Sobolev-type inequalities for a quadratic-plus-quartic potential on the line

(a) A particle on the line has H = −d²/dx² + V with V = x⁴/2 + x²/2 (ħ²/2m = 1). E₀ is its lowest energy among odd states. Bound E₀ from below by integrals over the classically allowed region.
(b) As in (a), with V = 9x⁴ + x²/2.

Bounds are rounded outwards (lower ones down, upper ones up), and integrals are rounded up. Gaps and percentages come from the rounded numbers as printed.

(a) Writing ψ = xf(|x|) makes f a radial function in 3 dimensions, with ∇²f = f″ + 2f′/x and weight x². Below, x stands for |x|.

On the line, a well −v binds with energy at most κ², where κ^(2p − 1) = Cₚ∫vᵖ, C₁ = 1/2, C₂ = 3/16 and C₃ = 5/36 (Keller's sharp form of Sobolev's inequality). In the variable ln x, H ≥ μ says that the well x²(μ − V) binds with κ ≤ 1/2. V increases, so for μ = V(R) it is enough that Cₚ∫x^(2p − 1)(μ − V)ᵖ dx over (0, R) is at most (1/2)^(2p − 1).

With x = Rs, μ − V = a(1 − s⁴) + b(1 − s²), where a = R⁴/2 and b = R²/2. Let Iₚ = ∫x^(2p − 1)(μ − V)ᵖ over (0, R).

I₁ = R²(a/3 + b/4) = R⁶/6 + R⁴/8. At R = 1.25, with each term rounded up, that is at most 0.6358 + 0.3052 = 0.941, within the allowed 1, so E₀ ≥ (1/2)·1.25⁴ + (1/2)·1.25² = 1025/512 > 2.001.

I₂ = R⁴(a²/12 + 7ab/60 + b²/24) = R¹²/48 + 7R¹⁰/240 + R⁸/96. At R = 1.25, with each term rounded up, that is at most 0.3032 + 0.2717 + 0.0621 = 0.637, within the allowed 2/3, so E₀ ≥ (1/2)·1.25⁴ + (1/2)·1.25² = 1025/512 > 2.001.

I₃ = R⁶(8a³/315 + 29a²b/560 + ab²/28 + b³/120) = R¹⁸/315 + 29R¹⁶/4480 + R¹⁴/224 + R¹²/960. At R = 1.15, with each term rounded up, that is at most 0.0393 + 0.0606 + 0.0316 + 0.0056 = 0.1371, within the allowed 9/40, so E₀ ≥ (1/2)·1.15⁴ + (1/2)·1.15² > 1.535.

Upper bound. The mean energy of any trial state is at least E₀. The state f = e^(−ax²/2) has ⟨xⁿ⁺²⟩/⟨xⁿ⟩ = (n + 3)/(2a), and kinetic energy 3a/2. So ⟨H⟩ = 3a/2 + 15/(8a²) + 3/(4a), which has a minimum near a = 1.48, and a = 3/2 gives E₀ ≤ 9/4 + 5/6 + 1/2 = 43/12 < 3.584.

So 2.001 ≤ E₀ ≤ 3.584, a gap of 45% of the height above the bottom of the well. Numerically (uncertified) E₀ ≈ 3.5571. On the same scale the lower bounds 2.001, 2.001 and 1.535 miss it by 44%, 44% and 57%, and the upper by 0.76%.

(b) With x = Rs, μ − V = a(1 − s⁴) + b(1 − s²), where a = 9R⁴ and b = R²/2.

I₁ = R²(a/3 + b/4) = 3R⁶ + R⁴/8. At R = 0.82, with each term rounded up, that is at most 0.9121 + 0.0566 = 0.9687, within the allowed 1, so E₀ ≥ 9·0.82⁴ + (1/2)·0.82² > 4.40.

I₂ = R⁴(a²/12 + 7ab/60 + b²/24) = 27R¹²/4 + 21R¹⁰/40 + R⁸/96. At R = 0.8, with each term rounded up, that is at most 0.4639 + 0.0564 + 0.0018 = 0.5221, within the allowed 2/3, so E₀ ≥ 9·0.8⁴ + (1/2)·0.8² = 2504/625 > 4.00.

I₃ = R⁶(8a³/315 + 29a²b/560 + ab²/28 + b³/120) = 648R¹⁸/35 + 2349R¹⁶/1120 + 9R¹⁴/112 + R¹²/960. At R = 0.75, with each term rounded up, that is at most 0.1044 + 0.0211 + 0.0015 + 0.0001 = 0.1271, within the allowed 9/40, so E₀ ≥ 9·0.75⁴ + (1/2)·0.75² = 801/256 > 3.12.

Upper bound. The state f = e^(−ax²/2) has ⟨xⁿ⁺²⟩/⟨xⁿ⟩ = (n + 3)/(2a), and kinetic energy 3a/2. So ⟨H⟩ = 3a/2 + 135/(4a²) + 3/(4a), which has a minimum near a = 3.60, and a = 7/2 gives E₀ ≤ 21/4 + 135/49 + 3/14 = 1611/196 < 8.22.

So 4.40 ≤ E₀ ≤ 8.22, a gap of 47% of the height above the bottom of the well. Numerically (uncertified) E₀ ≈ 8.119. On the same scale the lower bounds 4.40, 4.00 and 3.12 miss it by 46%, 51% and 62%, and the upper by 1.2%.